Effective mass along ∇z from the ground state's density, in a tetragonal lattice with space group P4/mmm

In the infinite continuum, H = −∇² + (∇²√ρ)/√ρ has ground state √ρ, where

ρ = 1 + 0.15 C₁ + 0.2 C₂
C₁ = cos x + cos y
C₂ = cos x cos z + cos y cos z

The coordinates are the phases of the reciprocal basis vectors, in which ∇² = ∂x² + ∂y² + 1.5∂z². For small k along ∇z the lowest band is φ|k|². Bound φ = m/m*, which is also a mean-field condensate's superfluid fraction at this density.

Bounds are rounded outwards (lower ones down, upper ones up). Percentages come from the printed numbers.

For periodic u, the state √ρ exp(iκ(z + u)) has energy κ²J, where J = ⟨ρ|∇(z + u)|²⟩ is a mean over the cell. The best u is exact to order κ², so φ = min J/1.5. Term by term, 0.3 ≤ ρ ≤ 1.7, so φ ≥ 0.3. By Cauchy–Schwarz, any conserved current also gives a lower bound. A uniform one gives φ ≥ 1/⟨1/ρ⟩ ≥ 0.94, and straight streamlines (Leggett) the mean of each line's harmonic mean, φ ≥ 0.97. At fixed z, ρ averages to 1, so no u(z) improves on φ ≤ 1.

Any u has a residual r = ∇·ρ∇(z + u), and correcting it would lower J by exactly ⟨r (−∇·ρ∇)⁻¹ r⟩. Replacing ρ there by its extremes puts the minimum between J − R/0.3 and J − R/1.7, where R = ⟨r (−∇²)⁻¹ r⟩. These seven waves are needed, with −∇²f = tf:

wave | t | mean square
f₁ = cos x sin z + cos y sin z | 2.5 | 1/2
f₂ = sin z | 1.5 | 1/2
f₃ = cos x cos y sin z | 3.5 | 1/8
f₄ = cos 2x sin z + cos 2y sin z | 5.5 | 1/2
f₅ = sin 2z | 6 | 1/2
f₆ = cos x cos y sin 2z | 8 | 1/8
f₇ = cos 2x sin 2z + cos 2y sin 2z | 10 | 1/2

∇z·∇C₁ = 0 and ∇z·∇C₂ = −1.5 f₁. So u = 0 has r = −0.3 f₁ and R = 0.3²×(1/2)/2.5 ≈ 0.01800, giving 0.960 ≤ φ ≤ 0.993, which gains nothing from below. Next vary u in f₁.

−∇·(C₁∇f₁) = (3/2) f₂ + 5 f₃ + (7/4) f₄
−∇·(C₂∇f₁) = (3/2) f₅ + 4 f₆ + (5/4) f₇

With coefficient c₁, J = 1.5 + 0.3 c₁ + 1.25 c₁². Near its minimum, u = −0.12 f₁ has J ≈ 1.48200 and
r = 0.027 f₂ + 0.09 f₃ + 0.0315 f₄ + 0.036 f₅ + 0.096 f₆ + 0.03 f₇.
Then R ≈ 0.000919 (its largest parts being 31% from f₃, 26% from f₂ and 16% from f₆), so 0.9859 ≤ φ ≤ 0.9877. The best u has the symmetry of ∇z·∇ρ, and all such waves up to a cutoff give:

symmetrized waves in u | J/1.5 ≤ | φ ≥ | φ ≤ | width/(1 − φ) | time
2 with t ≤ 2.5 | 0.9879 | 0.9862 | 0.9876 | 11% | 0.8 ms
5 with t ≤ 6 | 0.98750 | 0.98695 | 0.98740 | 3.5% | 0.8 ms
11 with t ≤ 10.5 | 0.987305 | 0.987234 | 0.987293 | 0.46% | 0.9 ms
25 with t ≤ 19 | 0.9872779 | 0.9872739 | 0.9872772 | 0.026% | 1 ms
56 with t ≤ 35 | 0.98727618 | 0.98727598 | 0.98727615 | 0.0013% | 1 ms

So 1.01288783 ≤ m*/m ≤ 1.01288801. Second order in ρ − 1 gives 1 − 0.01800/1.5, which is provably too high, by about 5.7% of 1 − φ. Along ∇x, φ lies in [0.9841, 0.9842], so that direction is heavier.

Changing the modulation gives:

ρ | second order | certified φ
1 + 0.075 C₁ + 0.1 C₂ | 0.9970 | [0.9969, 0.9970]
1 + 0.2 C₂ | 0.9880 | [0.9877, 0.9878]
1 + 0.15 C₁ | 1 | 1